Entropy of ternary arrays with restricted plaquette sums

Each site of the infinite square lattice holds 0, 1 or 2, and every 2×2 block must sum to 2, 4 or 8. All such arrays have weight 1. Bound κ = lim Z^(1/N), where Z sums these weights on a rectangle of N sites with free boundaries. The entropy per site is ln κ.

Bounds are rounded outwards (lower ones down, upper ones up), and the gaps between them come from the printed numbers.

Let λₙ and μₙ be the growth factors of Z per row on an open strip and on a cylinder, with rows of n sites. Building Z column by column instead uses a matrix S that is symmetric, because the weights are mirror symmetric. Rayleigh's principle for S, with half of a strip as trial vector, gives κ^(n−m) ≥ λₙ/λₘ for odd m < n, and tr Sⁿ gives κⁿ ≤ μₙ for even n (Calkin–Wilf).

Each growth factor is the top eigenvalue of a transfer matrix T. Rows equivalent under spatial symmetry form one class, as do those joined by a slash, which continue alike. Entry (i, j) sums the weights of all rows of class j that can follow one of class i. Rows that are forbidden, or that nothing can follow, are left out.

Strip of 1, on 0, 1, 2: T = [1 1 1; 1 1 1; 1 1 1], so λ₁ = 3.
Strip of 2, on 00, 01, 02/11, 12, 22: T = [0 0 3 0 1; 0 2 0 2 0; 1 0 3 0 0; 0 2 0 0 0; 1 0 0 0 1] has the characteristic factor x³ − 4x² − x + 6, so λ₂ ≈ 3.8558. Closing it changes nothing, so μ₂ = λ₂.
Strip of 3, on 000, 001, 002, 010/101, 011/102, 012, 020/111/202, 021/112, 022, 121/212, 122, 222: T = [0 0 0 0 0 0 3 0 2 0 0 1; 0 0 0 0 2 0 0 2 0 0 1 0; 0 0 1 0 0 0 3 0 1 0 0 0; 0 0 0 2 0 2 0 0 0 2 0 0; 0 1 0 0 2 0 0 2 0 0 0 0; 0 0 0 2 0 1 0 0 0 0 0 0; 1 0 2 0 0 0 3 0 0 0 0 0; 0 1 0 0 2 0 0 0 0 0 0 0; 1 0 1 0 0 0 0 0 1 0 0 0; 0 0 0 2 0 0 0 0 0 0 0 0; 0 1 0 0 0 0 0 0 0 0 0 0; 1 0 0 0 0 0 0 0 0 0 0 1] has the characteristic factor x⁴ − 6x³ − x² + 30x − 26, so λ₃ ≈ 5.2936.
Cylinder of 3, on 000, 001, 002, 011, 012, 022, 111, 112, 122, 222: T = [0 0 0 0 0 3 1 0 0 1; 0 0 0 1 2 0 0 1 1 0; 0 0 2 0 0 1 1 0 0 0; 0 1 0 1 2 0 0 1 0 0; 0 1 0 1 1 0 0 0 0 0; 1 0 1 0 0 1 0 0 0 0; 1 0 3 0 0 0 1 0 0 0; 0 1 0 1 0 0 0 0 0 0; 0 1 0 0 0 0 0 0 0 0; 1 0 0 0 0 0 0 0 0 1] has the characteristic factor x³ − 2x² − 8x + 1, so μ₃ ≈ 3.9576.
Cylinder of 4, on 0000, 0001, 0002, 0011, 0012, 0022, 0101, 0102/0111, 0112, 0121, 0122, 0202/1111, 0212/1112, 0222, 1122, 1212, 1222, 2222: T = [0 0 0 0 0 0 0 0 0 0 0 3 0 4 0 0 0 1; 0 0 0 0 0 0 0 2 0 0 2 0 2 0 0 0 1 0; 0 0 1 0 0 2 0 0 0 0 0 3 0 1 0 0 0 0; 0 0 0 1 0 0 0 0 4 0 0 0 0 0 1 0 0 0; 0 0 0 0 1 0 0 2 0 0 1 0 0 0 0 0 0 0; 0 0 2 0 0 1 0 0 0 0 0 0 0 0 0 0 0 0; 0 0 0 0 0 0 2 0 0 4 0 0 0 0 0 2 0 0; 0 1 0 0 2 0 0 2 0 0 0 0 2 0 0 0 0 0; 0 0 0 2 0 0 0 0 2 0 0 0 0 0 0 0 0 0; 0 0 0 0 0 0 2 0 0 1 0 0 0 0 0 0 0 0; 0 1 0 0 1 0 0 0 0 0 0 0 0 0 0 0 0 0; 1 0 4 0 0 0 0 0 0 0 0 3 0 0 0 0 0 0; 0 1 0 0 0 0 0 2 0 0 0 0 0 0 0 0 0 0; 1 0 1 0 0 0 0 0 0 0 0 0 0 1 0 0 0 0; 0 0 0 1 0 0 0 0 0 0 0 0 0 0 0 0 0 0; 0 0 0 0 0 0 2 0 0 0 0 0 0 0 0 0 0 0; 0 1 0 0 0 0 0 0 0 0 0 0 0 0 0 0 0 0; 1 0 0 0 0 0 0 0 0 0 0 0 0 0 0 0 0 1] has the characteristic factor x⁵ − 6x⁴ − 13x³ + 68x² + 4x − 96, so μ₄ ≈ 6.4158.

Each eigenvalue lies between a Rayleigh quotient and the largest ratio (Tv)ᵢ/vᵢ of a positive vector (Collatz–Wielandt), and what follows uses those enclosures unrounded, or the exact values. The table takes the best m, and gives the least gap so far in ln κ over the entropy, Δ ≈ 0.40 per site.
n | m | κ ≥ | κ ≤ | gap/Δ | time
2 | 1 | 1.2852 | 1.9637 | 106% | <0.01 s
3 | 1 | 1.3283 | – | 98% | <0.01 s
4 | 3 | 1.3850 | 1.5916 | 35% | <0.01 s
5 | 3 | 1.4041 | – | 31% | <0.01 s
6 | 5 | 1.4362 | 1.5189 | 14% | 0.01 s
7 | 5 | 1.4458 | – | 12% | <0.01 s
8 | 7 | 1.4635 | 1.4984 | 5.9% | 0.1 s
9 | 7 | 1.4680 | – | 5.1% | 0.07 s
10 | 9 | 1.4768 | 1.4919 | 2.5% | 0.8 s
11 | 9 | 1.4789 | – | 2.2% | 0.9 s
12 | 11 | 1.4831 | 1.4897 | 1.1% | 13 s

The trial vector may also weight the states 0, 1, 2 along each side of the strip: (3, 0, 2) lifts √(λ₃/λ₁) from 1.3283 to 1.4688, and (1, 0, 1) lifts √(λ₅/λ₃) from 1.4041 to 1.4847.

Altogether 1.4847 ≤ κ ≤ 1.4897, so 0.3952 ≤ ln κ ≤ 0.3986. With activities exp(∓0.2) for state 2, μ₁₂ gives κ ≤ 1.3815 and κ ≤ 1.6106. By convexity, with κ ≥ 1.4847, its share ρ of the sites obeys 0.360 ≤ ρ ≤ 0.407.